Binary alloy on the bcc lattice, with V₁, V₃ and W

The infinite bcc lattice consists of the integer points (x, y, z) with all three coordinates even or all odd, with metric R² = x² + y² + z². Each site has an occupation n = 0 or 1, and H = Σ V nᵢnⱼ + Σ W nᵢnⱼnₖ, counting each pair once, with couplings labelled by symmetry class. A solute atom has n = 1, and a host atom n = 0. W acts on every image of the triangle (0,0,0), (2,0,0), (1,1,1) (12 per site).

class | R² | example | pairs per site
1 | 3 | (0,0,0) to (1,1,1) | 4
3 | 8 | (0,0,0) to (2,2,0) | 6

Bound the least energy per site E₀ at each concentration θ from 0 to 1, for (V₁, V₃, W) = (5, −3, 1), (5, 1, −1), (10, 3, −1), (20, 5, −4) and (−4, 1, 1).

With spatial averages θ = ⟨n⟩, P = ⟨nᵢnⱼ⟩ and T = ⟨nᵢnⱼnₖ⟩, the energy per site is E = 4V₁P₁ + 6V₃P₃ + 12WT. An inequality that holds in every state of a small cluster can be averaged over all the cluster's symmetry images. That makes it a linear constraint on these moments in any configuration, periodic or not. Below, a, b, c, … are the values on a cluster's sites, in order, and brackets give the classes of their pairs. Coexisting domains of two structures attain the chord between their points (θ, E). Kanamori's method proves a chord to be E₀ by writing E minus the chord as a sum of nonnegative terms.

For (5, −3, 1), E = 20P₁ − 18P₃ + 12T. A search of periodic cells suggests these structures, with moments (θ, P₁, P₃, T):
I: the pure host; (0, 0, 0, 0); E = 0
II: solute atoms only where x ≡ 0 mod 2 (2-site cell, B2 order); (1/2, 0, 1/2, 0); E = −9
III: host atoms only where x + y + z ≡ 0 mod 4 (4-site cell, D0₃ order); (3/4, 1/2, 3/4, 1/4); E = −1/2
IV: the pure solute; (1, 1, 1, 1); E = 14

On the pair a (0,0,0), b (2,2,0) [in class 3], L₁ = ⟨b(1−a)⟩ = θ − P₃ ≥ 0.
Chord I–II is exact, as E + 18θ = 18L₁ + 20P₁ + 12T ≥ 0.
On (0,0,0), (1,1,1) [in class 1], L₂ = ⟨(1−a)(1−b)⟩ = 1 − 2θ + P₁ ≥ 0.
On the tetrahedron a (0,0,0), b (2,0,0), c (1,−1,1), d (1,1,1), add these lines, whose means follow the arrows:
  −(a + b + c + d) → −4θ
  abc + abd + acd + bcd → 4T
Over 2⁴ states the least sum is −2, so L₃ = 1 − 2θ + 2T ≥ 0.
Chord II–III is exact, as E − (34θ − 26) = 18L₁ + 20L₂ + 6L₃ ≥ 0.
On (0,0,0), (2,0,0), (1,1,1) [ac, bc in class 1; abc in T], L₄ = ⟨c(1−a)(1−b)⟩ = θ − 2P₁ + T ≥ 0.
Chord III–IV is exact, as E − (58θ − 44) = 18L₁ + 44L₂ + 12L₄ ≥ 0.

The formation energies E − 14θ are −16 (II) and −11 (III). A linear program at fixed θ also bounds E₀, starting from the range that the one-site moment leaves each term alone (Fréchet's inequalities). At the θ of II and III these already give E₀ ≥ −9 and −1/2, which they attain. The L add nothing there.

For (5, 1, −1), E = 20P₁ + 6P₃ − 12T. The candidates are:
I: θ = 0, E = 0
V: solute atoms only where 2x + z ≡ 0 mod 5 (5-site cell, space group I4/m); (1/5, 0, 0, 0); E = 0
VI: solute atoms only where z ≡ 0 mod 3 (3-site cell, C11b order); (1/3, 0, 1/9, 0); E = 2/3
II: θ = 1/2, E = 3
IV: θ = 1, E = 14

On the sites of L₄, ⟨ac(1−b) + bc(1−a)⟩ = 2P₁ − 2T, so L₅ = P₁ − T ≥ 0.
Chord I–V is exact, as E = 12L₅ + 8P₁ + 6P₃ ≥ 0.
On the centred tetrahedron a (0,0,0), b (2,2,0), c (1,1,1), d (2,0,2), e (0,2,2) [ac, bc, cd, ce in class 1; ab, ad, ae, bd, be, de in 3], the integer N = a+b+c+d+e has ⟨N⟩ = 5θ and ⟨N²⟩ = 5θ + 8P₁ + 12P₃, so (N−1)(N−2) ≥ 0 gives L₆ = 1 − 5θ + 4P₁ + 6P₃ ≥ 0.
Chord V–VI is exact, as E − (5θ − 1) = 12L₅ + L₆ + 4P₁ ≥ 0.
On a (1,1,−1), b (0,0,0), c (2,0,0), d (0,2,0), e (1,1,1), add:
  b − 2(a + c + d + e) → −7θ
  2(ac + ad + ce + de) + ab + be → 10P₁
  3cd → 3P₃
  2ae − (bc + bd) → 0, in a further class 2, with R² = 4
  −(abc + abd + bce + bde) − 2(ace + ade) → −8T
Over 2⁵ states the least sum is −2, so L₇ = 2 − 7θ + 10P₁ + 3P₃ − 8T ≥ 0.
Chord VI–II is exact, as E − (14θ − 4) = 2L₇ + 4T ≥ 0.
On the tetrahedron a (0,0,0), b (2,0,0), c (0,2,0), d (1,1,1) [ad, bd, cd in 1; bc in 3; abd, acd in T], L₈ = ⟨a(1−b)(1−c) + bcd(1−a) + (1−a)(1−b)(1−c)(1−d)⟩ = 1 − 3θ + 3P₁ + P₃ − 2T ≥ 0.
Chord II–IV is exact, as E − (22θ − 8) = 2L₂ + 6L₈ ≥ 0.
The formation energies E − 14θ are −14/5 (V), −4 (VI) and −4 (II).

For (10, 3, −1), E = 40P₁ + 18P₃ − 12T. The candidates are:
I: θ = 0, E = 0
V: θ = 1/5, E = 0
VI: θ = 1/3, E = 2
II: θ = 1/2, E = 9
VII: host atoms only where z ≡ 0 mod 3 (3-site cell, C11b order); (2/3, 1/3, 4/9, 2/9); E = 56/3
VIII: host atoms only where 2x + z ≡ 0 mod 5 (5-site cell, space group I4/m); (4/5, 3/5, 3/5, 7/15); E = 146/5
IV: θ = 1, E = 46

Chord I–V is exact, as E = 12L₅ + 28P₁ + 18P₃ ≥ 0.
Chord V–VI is exact, as E − (15θ − 3) = 12L₅ + 3L₆ + 16P₁ ≥ 0.
On a (0,0,0), b (2,0,0), c (0,2,0), d (−1,1,1), e (1,1,1), f (0,0,2), add:
  2a − b − 3d − 4(c + e + f) → −14θ
  4(ce + ef) + 3(cd + df) + be − ad − 2ae → 12P₁
  4cf + bc + bf → 6P₃
  3de − (ab + ac + af) → 0, in class 2
  abe + acd + ace + ade + adf + aef − 3(cde + def) → 0
Over 2⁶ states the least sum is −4, so L₉ = 2 − 7θ + 6P₁ + 3P₃ ≥ 0.
On the sites of L₉, add:
  2a − b − 3d − 4(c + e + f) → −14θ
  4(ce + ef) + 3(cd + df) + be − ae → 14P₁
  4cf + bc + bf → 6P₃
  3de − (ab + ac + af) → 0, in class 2
  −3(cde + def) → −6T
Over 2⁶ states the least sum is −4, so L₁₀ = 2 − 7θ + 7P₁ + 3P₃ − 3T ≥ 0.
Chord VI–II is exact, as E − (42θ − 12) = 2L₉ + 4L₁₀ ≥ 0.
On a (0,0,0), b (2,0,0), c (0,2,0), d (1,1,1), e (0,0,2), add:
  −2(b + c + e) − 3d → −9θ
  2(bd + cd + de) + ad → 7P₁
  bc + be + ce → 3P₃
  −(abd + acd + ade) → −3T
Over 2⁵ states the least sum is −3, so L₁₁ = 3 − 9θ + 7P₁ + 3P₃ − 3T ≥ 0.
On the sites of L₉, add:
  −2(a + b + d) − 4e − 6(c + f) → −22θ
  2(ad + ae + be + ce + ef) + cd + df → 12P₁
  4cf + bc + bf → 6P₃
  ac + af − 2de → 0, in class 2
  3(cde + def) − (abe + acd + ace + ade + adf + aef) → 0
Over 2⁶ states the least sum is −8, so L₁₂ = 4 − 11θ + 6P₁ + 3P₃ ≥ 0.
Chord II–VII is exact, as E − (58θ − 20) = 4L₁₁ + 2L₁₂ ≥ 0.
On the sites of L₆, N = a+b+c+d+e has ⟨N⟩ = 5θ and ⟨N²⟩ = 5θ + 8P₁ + 12P₃, so (N−3)(N−4) ≥ 0 gives L₁₃ = 6 − 15θ + 4P₁ + 6P₃ ≥ 0.
On the sites of L₁₁, add:
  −2(b + c + d + e) → −8θ
  2ad + bd + cd + de → 5P₁
  bc + be + ce → 3P₃
  −(abd + acd + ade) → −3T
Over 2⁵ states the least sum is −3, so L₁₄ = 3 − 8θ + 5P₁ + 3P₃ − 3T ≥ 0.
Chord VII–VIII is exact, as E − (79θ − 34) = 16L₂ + L₁₃ + 4L₁₄ ≥ 0.
On the sites of L₁, L₁₅ = ⟨(1−a)(1−b)⟩ = 1 − 2θ + P₃ ≥ 0.
Chord VIII–IV is exact, as E − (84θ − 38) = 20L₂ + 4L₁₄ + 6L₁₅ ≥ 0.
The formation energies E − 46θ are −46/5 (V), −40/3 (VI), −14 (II), −12 (VII) and −38/5 (VIII).

For (20, 5, −4), E = 80P₁ + 30P₃ − 48T. The candidates are:
I: θ = 0, E = 0
V: θ = 1/5, E = 0
VI: θ = 1/3, E = 10/3
II: θ = 1/2, E = 15
IX: host atoms only at (0,0,0), (0,2,0), (0,0,2), (0,2,2), with periods (2,0,0), (1,3,3), (1,3,−3) (9-site cell, space group I4/mmm); (5/9, 2/9, 8/27, 4/27); E = 176/9
VII: θ = 2/3, E = 88/3
IV: θ = 1, E = 62

Chord I–V is exact, as E = 48L₅ + 32P₁ + 30P₃ ≥ 0.
Chord V–VI is exact, as E − (25θ − 5) = 48L₅ + 5L₆ + 12P₁ ≥ 0.
On the sites of L₉, add:
  2a − b − 3d − 4(c + e + f) → −14θ
  4(ce + ef) + 3(cd + df) + 2ae + be → 17P₁
  4cf + bc + bf → 6P₃
  3de − (ab + ac + af) → 0, in class 2
  −3(ace + aef + cde + def) → −12T
Over 2⁶ states the least sum is −4, so L₁₆ = 4 − 14θ + 17P₁ + 6P₃ − 12T ≥ 0.
Chord VI–II is exact, as E − (70θ − 20) = 2L₇ + (16/3)L₁₀ + (4/3)L₁₆ ≥ 0.
Chord II–IX is exact, as E − (82θ − 26) = 6L₈ + 4L₁₁ + 2L₁₆ ≥ 0.
On a (1,1,−1), b (0,0,0), c (2,0,0), d (0,2,0), e (2,2,0), f (1,−1,1), g (−1,1,1), k (1,1,1), l (3,1,1), m (1,3,1), o (0,0,2), p (2,0,2), r (0,2,2), s (2,2,2), t (1,1,3), add:
  −10(b + c + d + e + o + p + r + s) − 16(a + f + g + k + l + m + t) → −192θ
  13(bk + ck + dk + ek + ko + kp + kr + ks) + 3(ab + ac + ad + ae + bf + bg + cf + cl + dg + dm + el + em + fo + fp + go + gr + lp + ls + mr + ms + ot + pt + rt + st) → 176P₁
  4(af + ag + al + am + fg + fl + ft + gm + gt + lm + lt + mt) + 2(be + bp + br + cd + co + cs + do + ds + ep + er + os + pr) → 72P₃
  −3(abk + ack + adk + aek + bfk + bgk + cfk + ckl + dgk + dkm + ekl + ekm + fko + fkp + gko + gkr + klp + kls + kmr + kms + kot + kpt + krt + kst) − 4(bck + bdk + bko + cek + ckp + dek + dkr + eks + kop + kor + kps + krs) → −120T
Over 2¹⁵ states the least sum is −64, so L₁₇ = 8 − 24θ + 22P₁ + 9P₃ − 15T ≥ 0.
Chord IX–VII is exact, as E − (88θ − 88/3) = 14L₈ + (10/3)L₁₁ + (2/3)L₁₇ ≥ 0.
Chord VII–IV is exact, as E − (98θ − 36) = 6L₂ + 18L₈ + 4L₁₄ ≥ 0.
The formation energies E − 62θ are −62/5 (V), −52/3 (VI), −16 (II), −134/9 (IX) and −12 (VII).

For (−4, 1, 1), E = −16P₁ + 6P₃ + 12T. The candidates are:
I: θ = 0, E = 0
X: solute atoms only where x − z ≡ 0 mod 3 (3-site cell, space group Fmmm); (1/3, 1/6, 1/18, 1/18); E = −5/3
XI: solute atoms only where x − z ≡ 0 mod 4 (2-site cell, space group Cmmm); (1/2, 1/4, 1/6, 1/12); E = −2
XII: host atoms only at (0,0,0), with periods (1,1,1), (−1,3,−1), (−1,−1,3) (4-site cell, space group R-3m); (3/4, 9/16, 1/2, 3/8); E = −3/2
XIII: host atoms only at (0,0,0), with periods (2,2,2), (2,−2,2), (−2,2,2) (8-site cell, space group Im-3m); (7/8, 3/4, 3/4, 5/8); E = 0
IV: θ = 1, E = 2

On the sites of L₈, L₁₈ = ⟨abc + bc(1−a)(1−d) + d(1−a)(1−b)(1−c)⟩ = θ − 3P₁ + P₃ + 2T ≥ 0.
On a (0,0,0), b (2,0,0), c (0,2,0), d (2,2,0), e (1,1,1), add:
  e → θ
  −(ae + be + ce + de) → −4P₁
  ad + bc → 2P₃
  abe + ace + bde + cde → 4T
Over 2⁵ states the least sum is 0, so L₁₉ = θ − 4P₁ + 2P₃ + 4T ≥ 0.
Chord I–X is exact, as E + 5θ = 4L₁₈ + L₁₉ ≥ 0.
On a (0,0,0), b (2,0,0), c (0,2,0), d (2,2,0), e (1,1,1), f (0,0,2), g (2,0,2), k (0,2,2), add:
  10e − 2(a + d + g + k) → 2θ
  −4(ae + be + ce + de + ef + eg + ek) → −28P₁
  2(ad + ag + ak + dg + dk + gk) → 12P₃
  3(bde + beg + cde + cek + efg + efk) + 2(abe + ace + aef) → 24T
Over 2⁸ states the least sum is −2, so L₂₀ = 1 + θ − 14P₁ + 6P₃ + 12T ≥ 0.
On a (0,0,0), b (2,0,0), c (0,2,0), d (2,2,0), e (1,1,1), f (0,0,2), g (2,0,2), k (0,2,2), l (2,2,2), add:
  16e − (a + b + c + d + f + g + k + l) → 8θ
  −5(ae + be + ce + de + ef + eg + ek + el) → −40P₁
  ad + ag + ak + bc + bf + bl + cf + cl + dg + dk + fl + gk → 12P₃
  2(abe + ace + aef + bde + beg + cde + cek + del + efg + efk + egl + ekl) → 24T
Over 2⁹ states the least sum is −2, so L₂₁ = 1 + 4θ − 20P₁ + 6P₃ + 12T ≥ 0.
Chord X–XI is exact, as E − (−2θ − 1) = (2/3)L₂₀ + (1/3)L₂₁ ≥ 0.
On the sites of L₂₁, add:
  12e − 2(a + b + c + d + f + g + k + l) → −4θ
  −4(ae + be + ce + de + ef + eg + ek + el) → −32P₁
  ad + ag + ak + bc + bf + bl + cf + cl + dg + dk + fl + gk → 12P₃
  2(abe + ace + aef + bde + beg + cde + cek + del + efg + efk + egl + ekl) → 24T
Over 2⁹ states the least sum is −6, so L₂₂ = 3 − 2θ − 16P₁ + 6P₃ + 12T ≥ 0.
Chord XI–XII is exact, as E − (2θ − 3) = L₂₂ ≥ 0.
On a cluster of 15 sites, optimized weights (not listed), checked on all 2¹⁵ states, give L₂₃ = 21 − 39θ − 2P₁ + 12P₃ + 9T ≥ 0.
Chord XII–XIII is exact, as E − (12θ − 21/2) = (15/2)L₄ + (1/2)L₂₃ ≥ 0.
Chord XIII–IV is exact, as E − (16θ − 14) = 8L₂ + 12L₄ + 6L₁₅ ≥ 0.
The formation energies E − 2θ are −7/3 (X), −3 (XI), −3 (XII) and −7/4 (XIII).

The searches whose results were kept took 5 s.